Is there a gap in a qutrit chain with the moves 012 ↔ 102 and 022 ↔ 121 ↔ 202?

Each site of an infinite chain has the states |0⟩, |1⟩, |2⟩, and H = Σhᵢ, where hᵢ acts on 3 consecutive sites as P₁ + P₂, with orthogonal projectors on
P₁: 3|012⟩ + 2|102⟩
P₂: 2|022⟩ − 3|121⟩ + 2|202⟩
Bound Δ, the infimum of the positive spectrum over all finite defects and domain walls between zero-energy states.

All bounds are rounded outwards (lower ones down, upper ones up). The percentage width comes from the printed bounds, as does the percentage after “at least”, which is rounded down.

The moves conserve the count N(1) + 2N(2). Up to period 3, the repeating patterns on which no term acts are 0, 1, 2, 01, 001, 002, 011 and 122.

Upper bounds. H maps a finite defect in such patterns only to other shapes and positions of it, and any positive level among these is at least Δ (z is the Bloch phase per step, tried at ±1). A search of hundreds of defects for low levels gave these examples:
- …000 22 000…, …000 121 000…, …000 202 000… and …000 1021 000… form a closed class, which stays in place. On it 221H = [[52,−78,52,0], [−78,270,−78,102], [52,−78,52,0], [0,102,0,68]]. Here there are 2 zero modes, and the next level is (221 − 9√221)/221 ≤ 0.3946.
- …111 212 111…, …111 0222 111…, …111 2022 111…, …111 2202 111… and …111 01222 111… form a closed class, which travels in steps of 1. On it 221H = [[234,−78,−78−78z⁻¹,−78,0], [−78,120,52,0,102], [−78−78z,52,104,52z,0], [−78,0,52z⁻¹,52,0], [0,102,0,0,153]]. At z = 1 there are 2 zero modes, and the next level is (221 − √32097)/221 ≤ 0.1894.
- …000 1222 000… belongs to a closed class of 40 shapes, which stays in place. Here there are 12 zero modes, and the next level is at most 0.1607.
- …111 0212 111… reaches more than 1000 shapes. Keeping 3, 10, 40, 200, 1000 of them, always adding the narrowest neighbour (widths up to 5, 6, 12, 44, 204), and minimizing ⟨H²⟩/⟨H⟩, which ignores zero modes, gives Δ ≤ 0.778, 0.0995, 0.0995, 0.0995, 0.0995, the last at z = −1.

On 4 sites, h₁+h₂ splits the strings on which it acts into connected classes:
0012 0102 (and 3 more with this spectrum): [[9,6], [6,4]]/13, eigenvalues 0, 1
0022 0121 0202 1021: [[52,−78,52,0], [−78,270,−78,102], [52,−78,52,0], [0,102,0,68]]/221, characteristic polynomial x²(221x² − 442x + 140), eigenvalues 0 (×2), 0.395, 1.61
0122 1022 1121 1202: [[153,102,0,0], [102,120,−78,52], [0,−78,117,−78], [0,52,−78,52]]/221, characteristic polynomial x²(221x² − 442x + 205), eigenvalues 0 (×2), 0.731, 1.27
0220 1210 2020 (and 1 more with this spectrum): [[4,−6,4], [−6,9,−6], [4,−6,4]]/17, eigenvalues 0 (×2), 1
0222 1212 2022 2121 2202: [[4,−6,4,0,0], [−6,9,−6,0,0], [4,−6,8,−6,4], [0,0,−6,9,−6], [0,0,4,−6,4]]/17, eigenvalues 0 (×3), 13/17, 21/17

On 5 sites, h₁+h₂+h₃ has these lowest classes:
00022 00121 00202 01021 (and 2 more with this spectrum): [[52,−78,52,0], [−78,270,−78,102], [52,−78,52,0], [0,102,0,68]]/221, characteristic polynomial x²(221x² − 442x + 140), eigenvalues 0 (×2), 0.395, 1.61
00122 01022 01121 01202 10022 10121 10202 11021: [[153,102,0,0,0,0,0,0], [102,120,−78,52,0,0,0,0], [0,−78,117,−78,0,0,0,0], [0,52,−78,205,0,0,102,0], [0,0,0,0,52,−78,52,0], [0,0,0,0,−78,270,−78,102], [0,0,0,102,52,−78,120,0], [0,0,0,0,0,102,0,68]]/221, eigenvalues 0 (×3), 0.303, 0.566, 1, 1.43, …
the 12 strings connected to 00222: eigenvalues 0 (×5), 0.302, 0.358, 0.597, 1, …
the 10 strings connected to 01222: eigenvalues 0 (×5), 0.372, 0.736, 1, 1.26, …
02222 12122 20222 21212 22022 22121 22202: [[4,−6,4,0,0,0,0], [−6,9,−6,0,0,0,0], [4,−6,8,−6,4,0,0], [0,0,−6,9,−6,0,0], [0,0,4,−6,8,−6,4], [0,0,0,0,−6,9,−6], [0,0,0,0,4,−6,4]]/17, characteristic polynomial x⁴(x − 1)(289x² − 578x + 257), eigenvalues 0 (×4), (17 − 4√2)/17, 1, (17 + 4√2)/17

Lower bounds. Let εₘ be the least nonzero level of m consecutive terms with open ends. Terms more than 2 apart commute, so their products are ≥ 0, and ‖h‖ ≤ 1. Squaring the block and adding its translates, as Knabe did, then gives Δ ≥ (mεₘ − 2²)/(m − 2), which no length below makes positive. More flexibly, a semidefinite program makes Σᵢⱼhᵢhⱼ/(m − |i − j|) − γΣhᵢ/m + Y⊗1 − 1⊗Y ≥ 0 on the block, where Y acts on the excited states of m − 1 terms, within each class of strings that they connect. Over all translates Y cancels and only distant products are missing, so H² ≥ γH and Δ ≥ γ.
m | largest matrix | εₘ ≥ | in the class of | unknowns in Y | γ | seconds
3 | 12 | 0.3016 | 00222 | 15 | fails (≈ −0.33) | 0.05
4 | 26 | 0.1770 | 001222 | 106 | fails (≈ −0.16) | 0.1
5 | 50 | 0.1383 | 0012221 | 669 | none | 0.7
6 | 140 | 0.1222 | 00122211 | 4517 | 0.0345 | 35

What mattered at m = 6. Each version of that inequality is limited by a worst block state (uncertified), whose products at distance 0, 1, … add up to about the best γ, in units of its energy. With Y = 0 it has 6, 15, 24, 24, 24, 7% of its energy on successive terms, whereas Y forces equal shares.
version | % of its energy in the leading parts of h | products by distance | γ
Y = 0 | P₂: 66, P₁: 34 | 1.000, −0.502, −0.685, 0.004, ≈0, ≈0 | none
no products beyond distance 2 | P₂: 100, the rest: <1 | 1.000, −0.187, −0.970 | none
full | P₂: 71, P₁: 29 | 1.0000, −0.3932, −0.6117, 0.0246, 0.0140, 0.0008 | 0.0345

So 0.0345 ≤ Δ ≤ 0.0995, a width of 65% of the upper bound. The level ε₆ exceeds Δ by at least 22%.